A Delsarte–Yudin test of the axes through an eigenspace embedding of the dual polar graph of U(6, 2) as a ground state of 1/(r² + 2) on ℝP²¹

N = 891 undirected axes in ℝ²² act as classical particles. Two at an angle θ have the distance r = sin θ. The energy E sums 1/(r² + 2) over all 396495 pairs, and E₀ is its minimum. The candidate is the axes through the vertices of the dual polar graph of U(6, 2), which is distance-regular with intersection array {42, 40, 32; 1, 5, 21}, projected on the eigenspace −21 of its adjacency matrix and normalized.

Bounds are rounded outwards (lower ones down, upper ones up). Unlike other decimals, differences from a bound (also as percentages) use its printed value.

A vertex has 42, 336, 512 others at graph distances 1, 2, 3. The eigenvalue equation for the inner products t_i at distance i reads 42t₁ = −21, 1 + t₁ + 40t₂ = −21t₁, 5t₁ + 5t₂ + 32t₃ = −21t₂, so they are −1/2, 1/4, −1/8. Their squares sum to 81/2 over all vertices, which confirms the dimension 891/(81/2) = 22. For axes these inner products are squared.

With t = cos²θ, a pair has f(t) = 1/(3 − t). The zonal polynomials of ℝP²¹ are P₁ = (22t − 1)/21, P₂ = (208t² − 48t + 1)/161, P₃ = (1456t³ − 728t² + 78t − 1)/805, P₄ = (8704t⁴ − 7168t³ + 1680t² − 112t + 1)/3105, P₅ = (330752t⁵ − 391680t⁴ + 152320t³ − 22400t² + 1050t − 7)/70035, … Decimals are calculated from unrounded values, and then rounded.
t | partners n | f | P₁ | P₂ | P₃ | P₄ | P₅
1/64 | 512 | 64/191 | −1/32 | 11/5888 | 109/1884160 | −89/753664 | 6.4190×10⁻⁵
1/16 | 336 | 16/47 | 1/56 | −19/2576 | 71/41216 | −1/2944 | 181/4781056
1/4 | 42 | 4/11 | 3/14 | 2/161 | −17/3220 | 0 | 19/46690
So E/N = ½ Σ n f = 14872084/98747. The candidate's structure factors S_k = 1 + Σ n P_k are S₁ = 0, S₂ = 0, S₃ = 5103/3680, S₄ = 1215/1472, S₅ = 1.0627, so it's a 2-design. Any configuration's S_k are sums of squares, and for h = Σ c_k P_k,
2E/N = 891c₀ − h(1) + Σ n (f − h) + Σ_(k≥1) c_k S_k.
A bound needs h ≤ f and c₁, c₂, … ≥ 0.

Interpolating f at its own 1/64, 1/64, 1/16, 1/16, 1/4, 1/4 gives Newton coefficients 64/191, 4096/36481, 65536/1714607, 0.0130118025, 0.00473156455, 0.00172056893, and h = 0.338609015 + 0.115033079 P₁ + 0.0342602308 P₂ + 0.00915582744 P₃ + 0.00216540191 P₄ + 0.00036432144 P₅. It proves E₀/N ≥ 150.60052, and misses the candidate by (c₃S₃ + c₄S₄ + c₅S₅)/2 ≈ 0.00744.

In an ideal 2-design, the 890 partners would have Σt = 79/2, Σt² = 65/16. Radau quadrature puts them at 0 and the root of 632t − 65, that is at 0, 0.1028, with weights 505.94, 384.06. Let h touch f nearby. The divided differences of f at 0, 1/10, 1/10 are
order 0: 1/3, 10/29, 10/29
order 1: 10/87, 100/841
order 2: 100/2523
Newton's products expand as
t = 1/22 + (21/22) P₁
t(t − 1/10) = 1/880 + (357/2860) P₁ + (161/208) P₂
So h = 37589/111012 + (13790/120263) P₁ + (4025/131196) P₂. The slack f − h = (100/2523)t(t − 1/10)²/(3 − t) is nonnegative on [0, 1). Hence E₀/N ≥ (891c₀ − h(1))/2 = (891 × 37589/111012 − 407/841)/2, and
150.60567 ≤ E₀/N ≤ 150.60796.

These bounds differ by 0.00229, which is 3.1% of the 0.0731 saved over random positions. Of the slack, 16.6% comes from t = 1/64, 8.7% from t = 1/16 and 74.7% from t = 1/4.

Lower degrees give 150.560 (degree 1, contacts at 0.044).